Searching for the best lower bound from a fixed number of operators: one As–S σ bond and one unpaired electron of the radical S[AsH] with its H3–S–As–H4 dihedral at 90°

The radical AsH₂S (SMILES S[AsH]), turned about its S–As bond so that the dihedral H3–S–As–H4 is 90° (from 180°). Bond lengths in Å: S–As 2.19. We keep 3 electrons in 3 atom-centred combinations of ROHF/def2-SVP orbitals of the doublet, and freeze the other 48. They are 1 = sp(S→As), 2 = sp(As→S), 3 = p(As).

Let a_p and b_p remove an up and a down electron from orbital p, and E_pq = a_p†a_q + b_p†b_q. Then H = Σ h_pq E_pq + ½ Σ (pq|rs) (E_pq E_rs − δ_qr E_ps) is defined by these rounded integrals, with h_pq = h_qp and (pq|rs) = (qp|rs) = (rs|pq). Any others are set to zero. That can drop small repulsion integrals, apart from their mean field, which we add to h. With that and the rounding, this H is only a model of the active space. Energies are in millihartree.
h11 = −1218, h22 = −1094, h33 = −961, h12 = −320, h13 = −3, h23 = −4
(11|11) = 580, (11|22) = 331, (11|33) = 255, (22|22) = 448, (22|33) = 362, (33|33) = 384
(12|12) = 18, (13|13) = 2, (23|23) = 29
(11|12) = 39, (11|13) = 4, (22|12) = 34, (22|13) = 2, (33|12) = 12, (33|23) = −2

E₀ is the lowest energy of this finite-basis H for 3 electrons with total spin 1/2. ⟨H⟩ is linear in the moments γ_pq = ⟨E_pq⟩ and Γ(pq|rs) = ⟨E_pq E_rs⟩ − δ_qr γ_ps, the spin-free one- and two-electron reduced density matrices (RDMs). As H is real, we can take the state to be real, with γ_pq = γ_qp and Γ(pq|rs) = Γ(rs|pq) = Γ(qp|sr). Minimizing ⟨H⟩ over all values of the moments that meet a chosen set of necessary conditions is a semidefinite program, and gives a lower bound (the variational 2-RDM method, or bootstrap).

Our operators are the excitations E_pq, the triplet excitations M_pq = √6 b_p†a_q, the singlet pairs S_pq = b_q a_p + b_p a_q, the triplet pairs T_pq = √6 a_q a_p, the hole pairs S† and T†, and c_p = √2 a_p and c†. The square roots only clear fractions. Averaging a state over all directions of its spin leaves γ and Γ unchanged, so we always do so, for trial states too. Then γ and Γ determine the averages of our operators' products. Normal ordering gives
⟨E_pq†E_rs⟩ = δ_pr γ_qs + Γ(qp|rs)
⟨M_pq†M_rs⟩ = 3δ_pr γ_qs − Γ(qp|rs) − 2Γ(qs|rp)
⟨S_pq†S_rs⟩ = Γ(pr|qs) + Γ(ps|qr)
⟨T_pq†T_rs⟩ = Γ(pr|qs) − Γ(ps|qr)
For holes, add 2δ_pq w_rs + 2δ_rs w_pq − δ_ps w_rq − δ_rq w_ps to each Γ(pq|rs), where w = δ − γ.

The N-representability conditions that we impose are:
- Sum rules, two for the number of electrons and one for the total spin: R = Σ γ_pp − 3, R_pq = Σ_r Γ(pq|rr) − 2γ_pq and V = Σ Γ(pq|qp) are zero.
- Box bounds: 0 ≤ γ_pp ≤ 2, 0 ≤ Γ(pp|qq) ≤ 4, and any other γ is within ±1 and Γ within ±2.
- ⟨A†A⟩ ≥ 0 for each single operator A above.
- The square O†O has ⟨O†O⟩ ≥ 0 for every real combination O of the operators in a chosen basis, so that their moment matrix ⟨A†B⟩ is positive semidefinite. It has a block for each type of operator, and the constant 1 counts as type E. Complete blocks give the P (S, T), Q (S†, T†) and G (E, M) conditions.

This H is small enough to diagonalize, so we do that first. To make a trial state, we take the main kets of the exact lowest state, and optimize and round their amplitudes. This trial state, which we don't normalize, gives an upper bound. In its kets, pq creates the singlet pair a_p†b_q† + a_q†b_p†, pp creates a_p†b_p†, and a lone p creates a_p†.
ψ = 50|11 3⟩ + 48|12 3⟩ + 31|22 3⟩ + 3|23 1⟩
Its energy is U ≈ −2796.823, and its correlation energy, counted from the determinant of its most occupied natural orbitals, is 7.4. The orbitals hold 1.20, 0.80 and 1.00 electrons. By the gap we mean U minus the lower bound, and by a gain or loss a rise or fall of the lower bound. We also solve with complete blocks beforehand, and use that bound and E₀ to judge our progress and decide when to stop.

We start with an empty basis. The bound is then −3096.0.

We may add 11 operators, and want the smallest gap. We first choose them greedily. At each step we look for single operators or small groups that would rule out the current minimizer, and shortlist them, mainly by cheap estimates that use ψ. We try each candidate by solving again, and keep the one that raises the bound most per operator. Those that we show or work through are picked afterwards: the winner, and a sample that favours large gains and violations. Choices are made before rounding, and ties or very near ties are broken arbitrarily. Gains, losses and computed bounds follow from the rounded gaps, so a very small gain or loss shows as zero. Moments, matrix entries, weights and other diagnostics are each rounded from unrounded values, so they can disagree in the last digits, or show as zero when small. Numbers are computed in floating point unless they are called proved. Proved bounds are rounded outwards, and the windows between them come from the printed numbers, as do percentages. By the minimizer we mean the optimal moments, taken near their analytic centre if they aren't unique.

The dual solution is a certificate: it writes ⟨H⟩ as the bound plus nonnegative terms, such as weighted squares. A term's slack is its value in ψ, so the slacks add up to the gap and show where the bound, or ψ, falls short. In a tight certificate, an operator's square can therefore have a large weight only if the operator nearly annihilates ψ. A certificate's split into squares isn't unique, so squares that we quote in different places can come from different splits. In tables, O combines the new operators, and perhaps some already in the basis, so that its square has a negative average at the minimizer.

Step 1. The gap is 299.2. We try 22 candidates, and show 6.
Terms with most slack, taking at most one from each block: 29(2 + Γ(23|23)) has 58; 49(2 − Γ(12|33)) has 51; 18(2 + Γ(12|12)) has 43.
The off-diagonal moments that lower the minimizer's energy most, relative to ψ, are Γ(11|12) = −2 (0.60 in ψ; coefficient 78 in ⟨H⟩, counting every term with this moment), Γ(23|23) = −2 (0.00 in ψ; coefficient 29 in ⟨H⟩), Γ(12|12) = −2 (0.40 in ψ; coefficient 18 in ⟨H⟩) and γ12 = 1 (0.966 in ψ; coefficient −640 in ⟨H⟩).
add | O | ⟨O†O⟩ | in ψ | gain
E21, E33 | E21 − E33 | −2.0 | 0.82 | 47.5
E23, E32 | E23 + E32 | −4.0 | 0.90 | 38.0
M11, M12 | M12 − 0.9 M11 | −13 | 0.1 | 24.2
M31, M33 | M31 + 0.8 M33 | −12 | 3.7 | 9.6
S11, S22, S33 | S11 + S22 + S33 | −24 | 3.4 | 98.0
S22†, S33† | S22† + S33† | −8.0 | 1.3 | 58.0
We keep S11, S22 and S33. The new certificate has S11 in the square of S11 + 0.61 S22 + 0.07 S33, with weight 7.3, and its cross terms with S11 supply all of the coefficient 18 of Γ(12|12) in ⟨H⟩.

Step 2. The gap is 201.2. We try 22 candidates, and show 8.
The minimizer has Γ(11|12) = −2 (0.60 in ψ; coefficient 78 in ⟨H⟩), Γ(11|11) = 0, Γ(11|22) = 1 and Γ(12|21) = 0. For O = S11 + 0.9 S12,
⟨O†O⟩ = 2Γ(11|11) + 0.81[Γ(11|22) + Γ(12|21)] + 3.6Γ(11|12) = 0.00 + 0.81 − 7.20 = −6.39, against 4.3 in ψ.
Adding S12 would constrain Γ(11|12) and Γ(12|22), whose box-bound terms have slack 12 + 8 = 20. It gains 19.2.
Other candidates:
add | O | ⟨O†O⟩ | in ψ | gain
E12, E33 | E12 − E33 | −2.0 | 0.42 | 47.4
E21, E22 | E21 − E22 | −4.0 | 0.13 | 20.0
E21, E33 | E21 − E33 | −2.0 | 0.82 | 45.1
E23, E33 | E23 − 0.8 E33 | −2.6 | 1.2 | 7.5
S13 | S11 + 0.8 S13 | −5.1 | 1.7 | 15.7
S11†, S12† | S11† + 0.9 S12† | −10 | 0.1 | 29.9
S13†, S33† | S33† − 0.8 S13† | −8.3 | 0.29 | 8.8
We keep E12 and E33. To see why E33 and E12 go together, note that E33|11 3⟩ = 0.5 E12|12 3⟩. These kets have amplitudes 50 and 48 in ψ, so they cancel in E33 − 0.52 E12. Its square averages to 0.36 in ψ, against 1.0 for E33 alone. The new certificate has E12 in the square of E33 − 0.76 E12, with weight 35.

Step 3. The gap is 153.8. We try 22 candidates, and show 10.
Slack in each block or other part of the certificate, leaving out any that rounds to zero: box bounds 67, single operators 42, E 11, S 34.
Terms with most slack: the square of S11 + 0.54 S22 + 0.25 S33 with weight 15 has 34; the square of S11† with weight 66 has 32.
(a) The minimizer has Γ(12|33) = 1.45 (0.97 in ψ; coefficient 24 in ⟨H⟩), γ11 = 1.00, γ22 = 0.96, γ33 = 1.04, Γ(12|12) = −0.01, Γ(12|21) = 0.94 and Γ(33|33) = 0.07. For O = E33 − 0.6 E12 − 0.6 E21,
⟨O†O⟩ = [γ33 + Γ(33|33)] + 0.36[γ22 + Γ(12|21)] + 0.36[γ11 + Γ(12|21)] − 2.4Γ(12|33) + 0.72Γ(12|12) = 1.11 + 0.68 + 0.70 − 3.48 − 0.01 = −1.00, against 0.09 in ψ.
Adding E21 gains 21.8.
(b) The minimizer has Γ(11|12) = −1.45 (0.60 in ψ; coefficient 78 in ⟨H⟩), γ12 = 1, Γ(11|11) = 0.00 and Γ(11|22) = 0.94. For O = S11† + 0.8 S12†,
⟨O†O⟩ = [4 − 4γ11 + 2Γ(11|11)] + 0.64[2 − γ11 − γ22 + Γ(11|22) + Γ(12|21)] + 1.6[2Γ(11|12) − 2γ12] = 0.00 + 1.23 − 7.84 = −6.61, against 0.02 in ψ.
Adding S11† and S12† would constrain γ12, whose box-bound term has slack 17. They gain 24.2.
Gains from other candidates: the constant → 6.4; E11 → 16.6; E13 → 3.8; M11 and M21 → 10.4; M12 and M22 → 17.9; S12 → 17.5; S13 → 15.5; S23 → 8.0.
We keep E21, which moves an electron from sp(S→As) to sp(As→S). The new certificate has E21 in the square of E33 − 0.59 E12 − 0.59 E21, with weight 23, and its cross terms with E21 supply 16 of the coefficient 18 of Γ(12|12) in ⟨H⟩.

Step 4. The gap is 132.0. We try 23 candidates, and show 12.
(a) The minimizer has Γ(23|33) = 2 (0.00 in ψ; coefficient −4 in ⟨H⟩), Γ(22|33) = 1, Γ(23|32) = −1 and Γ(33|33) = 0. For O = S23 − S33,
⟨O†O⟩ = [Γ(22|33) + Γ(23|32)] + 2Γ(33|33) − 4Γ(23|33) = 0.00 + 0.00 − 8.00 = −8.00, against 0.35 in ψ.
Adding S23 would constrain Γ(23|33), whose box-bound term has slack 8. It gains 8.0.
(b) The minimizer has Γ(11|12) = −0.84 (0.60 in ψ; coefficient 78 in ⟨H⟩), γ11 = 1, γ12 = 1, γ22 = 1, Γ(11|11) = 0, Γ(11|22) = 1 and Γ(12|21) = 0.42. For O = S11† + 0.8 S12†,
⟨O†O⟩ = [4 − 4γ11 + 2Γ(11|11)] + 0.64[2 − γ11 − γ22 + Γ(11|22) + Γ(12|21)] + 1.6[2Γ(11|12) − 2γ12] = 0.00 + 0.91 − 5.89 = −4.98, against 0.02 in ψ.
Adding S11† and S12† would constrain γ12, whose box-bound term has slack 17. They gain 17.6.
(c) The minimizer has Γ(12|22) = 2 (0.37 in ψ; coefficient 68 in ⟨H⟩) and Γ(22|22) = 0. For O = M12 + 0.8 M22,
⟨O†O⟩ = [3γ22 − 2Γ(11|22) − Γ(12|21)] + 0.64[3γ22 − 3Γ(22|22)] − 4.8Γ(12|22) = 0.58 + 1.92 − 9.60 = −7.10, against 0.04 in ψ.
Adding M12 and M22 would constrain Γ(12|22), whose box-bound term has slack 16. They gain 14.9.
Gains from other candidates: E11 → 16.6; E22 → 17.3; E32 → 11.8; M11 and M31 → 7.8; M13, M31 and M33 → 8.9; M13 and M33 → 6.3; S12 → 23.0; S13 → 15.6; S13†, S23† and S33† → 13.7.
We keep S12, which takes a singlet pair from sp(S→As) and sp(As→S). The operator S12 − 0.8 S11 takes an electron from the antibonding combination of sp(As→S) and sp(S→As), φ2 − 0.8φ1 (where φ_p is orbital p), which holds only 0.014 electrons. So its square averages to only 0.022 in ψ, against 1.1 for S12 alone. The new certificate has S12 in the square of S12 − 0.95 S22 − 0.61 S11, with weight 7.2.

Step 5. The gap is 109.0. We try 22 candidates, and show 7.
Off the diagonal, the energy is lowered most by Γ(11|12) = 0.25 (0.60 in ψ; coefficient 78 in ⟨H⟩), γ12 = 1 (0.966 in ψ; coefficient −640 in ⟨H⟩) and Γ(11|13) = −2 (0.00 in ψ; coefficient 8 in ⟨H⟩).
The minimizer has Γ(11|11) = 0.08 (0.64 in ψ), Γ(11|12) = 0.25 (0.60 in ψ; coefficient 78 in ⟨H⟩), Γ(12|33) = 1.12 (0.97 in ψ; coefficient 24 in ⟨H⟩), γ11 = 1.04, γ33 = 1.04, Γ(11|33) = 1.25, Γ(12|21) = 0.75 and Γ(33|33) = 0.27. For O = E33 − 0.8 E11 − 0.5 E21,
⟨O†O⟩ = [γ33 + Γ(33|33)] + 0.64[γ11 + Γ(11|11)] + 0.25[γ11 + Γ(12|21)] − 1.6Γ(11|33) − Γ(12|33) + 0.8Γ(11|12) = 1.31 + 0.72 + 0.45 − 2.00 − 1.12 + 0.20 = −0.44, against 0.21 in ψ.
Adding E11 would constrain γ12, whose box-bound term has slack 15. It gains 4.1.
Other candidates:
add | O | ⟨O†O⟩ | in ψ | gain
E11, E13, E32 | E13 − 0.9 E33 + 0.8 E11 + 0.7 E32 | −12 | 0.9 | 31.9
E22 | E21 − 0.9 E22 − 0.8 E33 + 0.6 E12 | −1.0 | 0.08 | 27.6
M11, M31 | M31 − 0.9 M11 | −7.2 | 3.1 | 6.8
S13 | S11 + 0.9 S13 | −6.5 | 1.8 | 14.2
S23 | S23 − 0.9 S33 | −6.8 | 0.35 | 8.0
S11†, S12† | S11† + 0.6 S12† | −1.3 | <0.01 | 32.8
We keep E22, which counts the electrons in sp(As→S). The operator E22 − 0.8 E21 takes an electron from the antibonding combination of sp(As→S) and sp(S→As), φ2 − 0.8φ1, which holds only 0.014 electrons. So its square averages to only 0.032 in ψ, against 1.0 for E22 alone. The new certificate has E22 in the square of E21 − 0.95 E33 − 0.82 E22 + 0.63 E12, with weight 72, and its cross terms with E22 supply −118 of the coefficient −640 of γ12 in ⟨H⟩.

Steps 6 to 8, showing only what we keep:
step | gap | add | O | ⟨O†O⟩ | in ψ | gain
6 | 81.4 | 1 | E22 + 0.6 E12 − 1.4 | −0.15 | 0.070 | 27.5
7 | 53.9 | E13 | E13 + 0.8 E22 − 0.7 E33 | −5.0 | 0.72 | 15.5
8 | 38.4 | E32 | E32 − 0.8 E33 | −4.0 | 1.0 | 15.3

With 11 operators added, the bound is −2819.95 and the gap is 23.13.

Later choices can make earlier ones redundant, so we next try swaps. We take out each of the added operators in turn, try up to 20 likely others in its place, and list the best of them. For up to seven rounds we make the best swap, unless it gains very little. After the first round, a table may show only the best swap and a random sample of the others.

Swap 1. The gap is 23.13.
Slack by part: single operators 3.7, E 17.6, S 1.8.
Off the diagonal, the energy is lowered most by Γ(23|32) = −0.75 (−0.45 in ψ; coefficient 29 in ⟨H⟩), Γ(23|23) = −0.17 (0.00 in ψ; coefficient 29 in ⟨H⟩), γ12 = 0.972 (0.966 in ψ; coefficient −640 in ⟨H⟩) and Γ(11|13) = −0.46 (0.00 in ψ; coefficient 8 in ⟨H⟩).
take out | gap without it | put in | gap then
1 | 59.9 | E11 | 23.13
E12 | 62.5 | S23 | 59.5
E13 | 40.2 | S13 | 24.93
E21 | 100.6 | S23 | 97.4
E22 | 83.4 | E11 | 23.13
E32 | 38.4 | E23 | 28.45
E33 | 127.4 | E11 | 23.13
S11 | 28.43 | E31 | 24.63
S12 | 25.99 | S23 | 23.95
S22 | 81.6 | E23 | 26.06
S33 | 81.9 | E23 | 26.15
These swaps would gain very little, if anything, so we stop.

A greedy search favours the blocks that it has already opened. So for each block that lacks more than 3 operators at the start, we also try filling it first, and using the others only once it stops gaining. In both stages we undo any last steps that gain little per operator. These are the operators picked, with the gap after each:
Block E first: E21, E23, E32 and E33 → 188.1; E12 → 126.6; E11, E13, E22 and E31 → 15.27; S11† and S12† → 7.65.
Block M first: M23 and M32 → 260.5; M13 → 228.7; M33 → 206.3; M11, M12 and M31 → 135.7; M21 → 93.2; M22 → 11.17; S11† and S22† → 3.23.
Block S first: S11, S22 and S33 → 201.2; S12 → 182.0; S13 → 166.6; S23 → 158.6; T13 and T23 → 40.8; S11† and S12† → 16.59; T12 → 7.43.
Block S† first: S11†, S12†, S22† and S33† → 98.2; S13† → 83.9; S23† → 80.0; T13† and T23† → 32.1; T12† → 20.70; M21 and M22 → 11.18.
We also try a beam search, with a tighter shortlist. It extends each basis by only its most promising candidates, and keeps the best four such bases of each size, counting those with equal gaps as one. It picks these, with the gap after each: S22 and S33 → 241.2; S11 → 201.2; S11† and S12† → 171.3; S22† → 97.2; S12 → 70.0; S13 → 56.8; S23 → 46.1; S13† → 41.2; S23† → 2.606.

We can also work downwards, by completing blocks and then repeatedly dropping the new operators that the certificate needs least, until few enough are left:
blocks completed | new operators | gap with them all | left after pruning | gap
all | 43 | 0.317 | M11, M12, M21, M22, M23, M33, S22, S23, S11†, S22†, S33† | 26.92

The best choice that we kept is S11, S12, S13, S22, S23, S33, S11†, S12†, S13†, S22† and S23†, with a gap of 2.606 against the greedy 23.13. It has 4 operators in common with the greedy choice.

Completing every block, which gives all of P, Q and G, would leave a gap of 0.317. Adding the T1 and T2 conditions as well, ⟨O†O + OO†⟩ ≥ 0 for every cubic O, would leave 0.122.

For a proof in whole numbers, we take the conditions that we chose, and leave out operators or split blocks wherever that loses little. We then search for whole numbers near their sum-of-squares certificate for 20⟨H⟩, by lattice reduction and simulated annealing, having found nothing good enough for 4⟨H⟩ or 10⟨H⟩. Each Gram matrix Z below is given by its lower triangle. It is positive semidefinite, since in Gaussian elimination every pivot is positive, and so Σ Z_AB ⟨A†B⟩ ≥ 0.

S23: 1710
S12: −14 1640
S33: −20 0 1262
S11: 31 −1172 10 1133
S22: −29 −671 145 13 1032
S13: −1254 −22 −20 37 −28 926
Pivots: 1710, 1640, 1262, 295, 0.33, 0.18

S11†: 2163
S12†: 1442 1842
S13†: −17 22 1382
S23†: −31 14 1254 1138
S22†: 77 891 28 29 804
Pivots: 2163, 881, 1381, 0.01, 0.23

Single squares, with |O|² = O†O: 854|T12|²
Sum rules: −11800 R + 342 R11 + 480 R12 + 80 R13 + 1942 R22 + 2450 R33 − 1134 V
Subtract the averages of all these from 20⟨H⟩. For example, these coefficients of 20⟨H⟩ split as follows:
γ12: −12800 = −11840 (S†) − 960 (sum rules)
Γ(11|12): 1560 = −4688 (S) + 5768 (S†) + 480 (sum rules)
Γ(12|22): 1360 = −2684 (S) + 3564 (S†) + 480 (sum rules)
Γ(12|33): 480 = −2508 (S) + 2508 (S†) + 480 (sum rules)
Γ(23|32): 580 = 1710 (S) + 1138 (S†) − 2268 (sum rules)
Every moment cancels, and the remainder is −55992.
So E₀ ≥ −55992/20. The computed bound was −2799.429, so this shorter proof gives up 0.171.

With the trial state, we have proved −2799.600 ≤ E₀ ≤ −2796.822, a window of 2.778, or 38% of ψ's correlation energy. Our earlier diagonalization gave E₀ ≈ −2796.945, so the lower bound is off by 2.655 and the upper by 0.123.